Ground-state bootstrap of an anharmonic well in a magnetic field

A spinless particle of unit mass and charge moves in ℝ², with ħ = 1, in a uniform field B = 2 across the plane. H = ½(p − A)² + V, with A = ½B(−y, x) and
  V = 3(x² + y²) + (x² + y²)² − 3x²y².
Bound the ground energy E₀ on both sides.

Bounds, including those on V and trial energies, are rounded outwards (lower ones down, upper ones up). Widths and growth factors come from the printed numbers, and keep two significant digits.

Expanded,
  H = 0.5p_x² + 0.5p_y² − xp_y + yp_x + x⁴ − x²y² + y⁴ + 3.5x² + 3.5y².
Means are averaged over the symmetries (x, y) → (−x, −y); y → −y with complex conjugation; (x, y) → (y, −x). The equations of motion are
  i[H, x] = p_x + y
  i[H, y] = p_y − x
  i[H, p_x] = p_y − 4x³ + 2xy² − 7x
  i[H, p_y] = −p_x + 2x²y − 4y³ − 7y
and stationarity gives
  O = xp_x: ⟨p_x²⟩ + ⟨xp_y⟩ + ⟨yp_x⟩ − 4⟨x⁴⟩ + 2⟨x²y²⟩ − 7⟨x²⟩ = 0
  O = yp_y: ⟨p_y²⟩ − ⟨xp_y⟩ − ⟨yp_x⟩ + 2⟨x²y²⟩ − 4⟨y⁴⟩ − 7⟨y²⟩ = 0
No operator lowers the ground energy, so ⟨O†[H, O]⟩ ≥ 0:
  O = x − iy: −⟨xp_y⟩ + ⟨yp_x⟩ + ⟨x²⟩ + ⟨y²⟩ + 1 ≥ 0
  O = p_x + ip_y: −⟨p_x²⟩ − ⟨p_y²⟩ + 4⟨x³p_y⟩ + 2⟨x²yp_x⟩ − 2⟨xy²p_y⟩ − 4⟨y³p_x⟩ + 7⟨xp_y⟩ − 7⟨yp_x⟩ + 5⟨x²⟩ + 5⟨y²⟩ + 7 ≥ 0
  O = p_x − ip_y: ⟨p_x²⟩ + ⟨p_y²⟩ − 4⟨x³p_y⟩ − 2⟨x²yp_x⟩ + 2⟨xy²p_y⟩ + 4⟨y³p_x⟩ − 7⟨xp_y⟩ + 7⟨yp_x⟩ + 5⟨x²⟩ + 5⟨y²⟩ + 7 ≥ 0
  O = p_x − ix: −⟨p_x²⟩ + ⟨xp_y⟩ − ⟨yp_x⟩ − 4⟨x⁴⟩ + 2⟨x²y²⟩ − ⟨x²⟩ − ⟨y²⟩ + 4 ≥ 0
  O = p_y − iy: −⟨p_y²⟩ + ⟨xp_y⟩ − ⟨yp_x⟩ + 2⟨x²y²⟩ − 4⟨y⁴⟩ − ⟨x²⟩ − ⟨y²⟩ + 4 ≥ 0
Products of x and p are Weyl-ordered.

The lowest Landau level and V ≥ −0.001, which a sum of squares proves, give E₀ ≥ 0.999. With mixed moments, H equals 2.67 + Σ v†Gv, where the positive pivots of G's Gaussian elimination show that it is a sum of squares:
  v = (y², x², 1), G = [1, −0.5, −0.092; −0.5, 1, −0.092; −0.092, −0.092, 0.042], pivots ≈ 1.0, 0.75, 0.0081
    v†Gv = x⁴ − x²y² + y⁴ − 0.184x² − 0.184y² + 0.042
  v = (p_y, ip_x, iy, x), G = [0.5, −0.1842, −1.356, −0.5; −0.1842, 0.5, 0.5, 1.356; −1.356, 0.5, 3.684, 1.357; −0.5, 1.356, 1.357, 3.684], pivots ≈ 0.50, 0.43, 0.0065, 0.0065
    v†Gv = 0.5p_x² + 0.5p_y² − xp_y + yp_x + 3.684x² + 3.684y² − 2.712
So E₀ ≥ 2.67.

By themselves, squares O†O with O above weight 2 add nothing, since their leading terms can't cancel. They count in the rows that impose both ⟨O†O⟩ ≥ 0 and ⟨O†[H, O]⟩ ≥ 0. The weights are 1 for x and y and 2 for each momentum. The table has the least and greatest ⟨H⟩ that the constraints allow, for all O up to a weight, from exactly checked semidefinite duals. The width between them is relative to E₀ − min V ≈ 2.80.

constraints | free moments | lower | upper | width | seconds
squares only | 5 | 2.68 | none | — | 0.02
both, weight 2 | 5 | 2.68 | 2.98 | 0.11 | 0.04
both, weight 3 | 10 | 2.80148 | 2.8064 | 0.0018 | 0.07
both, weight 4 | 16 | 2.80169138 | 2.801705 | 4.9×10⁻⁶ | 0.2
both, weight 5 | 25 | 2.80169184 | 2.80169185 | 3.6×10⁻⁹ | 0.6

A trial state with 46 oscillator states a mode gives E₀ ≤ 2.80169185. With constraints left out at weight 3, each bound's distance from the opposite end of the best interval, [2.80169184, 2.80169185], grows by the factor in brackets:

restriction | lower | upper
momenta appear in no product | 2.8000 (×8.0) | 2.98 (×38)
no O above weight 2 mixes variables | 2.7974 (×20) | 2.8107 (×1.9)
⟨O†[H, O]⟩ ≥ 0 only to weight 2, stationarity kept | 2.68 (×570) | 2.98 (×38)
⟨O†O⟩ only to weight 2 | 2.68 (×570) | 2.98 (×38)

With ⟨H⟩ at most the trial state's energy, the constraints bound other means, beside uncertified values.

mean of | certified at weight 3 | an optimum with squares only
L = xp_y − yp_x | [0.00039, 0.00069] | 0 within 10⁻⁴
x² + y² | [0.34076, 0.34105] | 0.37
(x² + y²)² | [0.2274, 0.2290] | 0.14

The trial states (x + iy)ᵐ exp(−(x² + y²)/4v) have energies
  m = 0: 0.25/v + 7v + 5v² ≤ 2.806 at v = 0.17
  m = 1: 0.5/v − 1 + 14v + 15v² ≤ 4.749 at v = 0.16
At B = 0, weight 3 and a trial state put the ground energy in [2.62644, 2.62672], so the diamagnetic shift is in [0.174971, 0.175252]. In other fields, at weight 3:

B | E₀ | ⟨xp_y − yp_x⟩
1 | [2.6711, 2.6766] | [−0.0005, 0.0015]
3 | [3.0076, 3.0119] | [0.00007, 0.0024]
4 | [3.2765, 3.2801] | [0.0001, 0.0027]